Uncertainty principles compared for a Coulomb-plus-quartic potential in three dimensions

(a) A particle in three dimensions has H = −∇² + V with V = r⁴/2 − 4/r (ħ²/2m = 1). E₀ is its lowest energy with angular momentum ℓ = 1. Find which inequalities for the kinetic energy T bound E₀, and how well.
(b) As in (a), with V = 4r⁴ − 4/r.

Bounds are rounded outwards (lower ones down, upper ones up). Gaps and percentages come from the rounded numbers as printed.

(a) Writing ψ = rYf(r), with Y a spherical harmonic, makes f a radial function in 5 dimensions, with ∇²f = f″ + 4f′/r and weight r⁴.

The radial field r^q has divergence (q + 4)r^(q − 1), so Cauchy–Schwarz gives 4T⟨r^(2q)⟩ ≥ (q + 4)²⟨r^(q − 1)⟩². The power means ⟨r^k⟩^(1/k) grow with k.

Hardy, q = −1. T ≥ (9/4)⟨1/r²⟩, so H ≥ U = r⁴/2 − 4/r + 9/(4r²), and
  r²(U + 25/18) = r⁶/2 + 25r²/18 − 4r + 9/4 = (r − 9/10)²(r⁴/2 + 9r³/10 + 243r²/200 + 729r/500 + 115951/45000) + (9049/20000)(r − 3/5)² ≥ 0
gives E₀ ≥ −25/18 > −1.39.

Coulomb, q = 0. With s = 1/⟨1/r⟩, T ≥ 4/s², while ⟨r⁴⟩ ≥ s⁴ and ⟨1/r⟩ = 1/s. So ⟨H⟩ ≥ F = s⁴/2 − 4/s + 4/s², and
  s²(F − 3/8) = s⁶/2 − 3s²/8 − 4s + 4 = (s − 11/10)²(s⁴/2 + 11s³/10 + 363s²/200 + 1331s/500 + 13141/4000) + 653s/100000 + 9939/400000 ≥ 0
gives E₀ ≥ 3/8 > 0.37.

Heisenberg, q = 1. With s = √⟨r²⟩, T ≥ 25/(4s²). But ⟨1/r⟩ ≥ 1/s points the wrong way for −4/r, so the minimum of s⁴/2 − 4/s + 25/(4s²), about 2.021, is not shown to be a bound. Numerically it lies above E₀.

Sharing T. A share α holds off the attraction, as αT − 4⟨1/r⟩ ≥ −1/α by q = 0, and the rest uses q = 1, with s = √⟨r²⟩ and T ≥ 25/(4s²). The best share is near 0.49. For α = 1/2 the rest is at least F = s⁴/2 + 25/(8s²), and
  s²(F − 16/5) = s⁶/2 − 16s²/5 + 25/8 = (s² − 3/2)²(s²/2 + 71/80) + (49/80)(s² − 19/14)² ≥ 0
gives E₀ ≥ −2 + 16/5 = 6/5 = 1.2.

Upper bound. The mean energy of any trial state is at least E₀. The state f = e^(−a²r²/2) has ⟨rⁿ⁺²⟩/⟨rⁿ⟩ = (n + 5)/(2a²) and ⟨r⟩ = 8/(3√π·a), and kinetic energy 5a²/2. So ⟨H⟩ = 5a²/2 + 35/(8a⁴) − 16a/(3√π), which has a minimum near a = 1.36, and a = 4/3 gives E₀ ≤ 40/9 + 2835/2048 − 64/(9√π) < 1.82.

So 1.20 ≤ E₀ ≤ 1.82, a gap of 13% of the kinetic energy (4.66). Numerically (uncertified) E₀ ≈ 1.785. On the same scale the lower bounds −1.39, 0.37 and 1.20 miss it by 68%, 30% and 13%, and the upper by 0.75%.

(b) Hardy, q = −1. T ≥ (9/4)⟨1/r²⟩, so H ≥ U = 4r⁴ − 4/r + 9/(4r²), and
  r²(U + 1/4) = 4r⁶ + r²/4 − 4r + 9/4 = (r − 2/3)²(4r⁴ + 16r³/3 + 16r²/3 + 128r/27 + 713/324) + 2(r − 257/324)² + 713/52488 ≥ 0
gives E₀ ≥ −1/4 = −0.25.

Coulomb, q = 0. With s = 1/⟨1/r⟩, T ≥ 4/s², while ⟨r⁴⟩ ≥ s⁴ and ⟨1/r⟩ = 1/s. So ⟨H⟩ ≥ F = 4s⁴ − 4/s + 4/s², and
  s²(F − 11/4) = 4s⁶ − 11s²/4 − 4s + 4 = (s − 5/6)²(4s⁴ + 20s³/3 + 25s²/3 + 250s/27 + 469/162) + 4(s − 227/324)² + 1369/52488 ≥ 0
gives E₀ ≥ 11/4 = 2.75.

Heisenberg, q = 1. With s = √⟨r²⟩, T ≥ 25/(4s²). But ⟨1/r⟩ ≥ 1/s points the wrong way for −4/r, so the minimum of 4s⁴ − 4/s + 25/(4s²), about 5.894, is not shown to be a bound.

Sharing T. A share α holds off the attraction, as αT − 4⟨1/r⟩ ≥ −1/α by q = 0, and the rest uses q = 1, with s = √⟨r²⟩ and T ≥ 25/(4s²). The best share is near 0.36. For α = 1/3 the rest is at least F = 4s⁴ + 25/(6s²), and
  s²(F − 31/4) = 4s⁶ − 31s²/4 + 25/6 = 4s²(s² − 3/4)² + 6(s² − 5/6)² ≥ 0
gives E₀ ≥ −3 + 31/4 = 19/4 = 4.75.

Upper bound. The state f = e^(−a²r²/2) has ⟨rⁿ⁺²⟩/⟨rⁿ⟩ = (n + 5)/(2a²) and ⟨r⟩ = 8/(3√π·a), and kinetic energy 5a²/2. So ⟨H⟩ = 5a²/2 + 35/a⁴ − 16a/(3√π), which has a minimum near a = 1.86, and a = 11/6 gives E₀ ≤ 605/72 + 45360/14641 − 88/(9√π) < 5.985.

So 4.750 ≤ E₀ ≤ 5.985, a gap of 14% of the kinetic energy (8.65). Numerically (uncertified) E₀ ≈ 5.9507. On the same scale the lower bounds −0.250, 2.750 and 4.750 miss it by 72%, 37% and 14%, and the upper by 0.40%.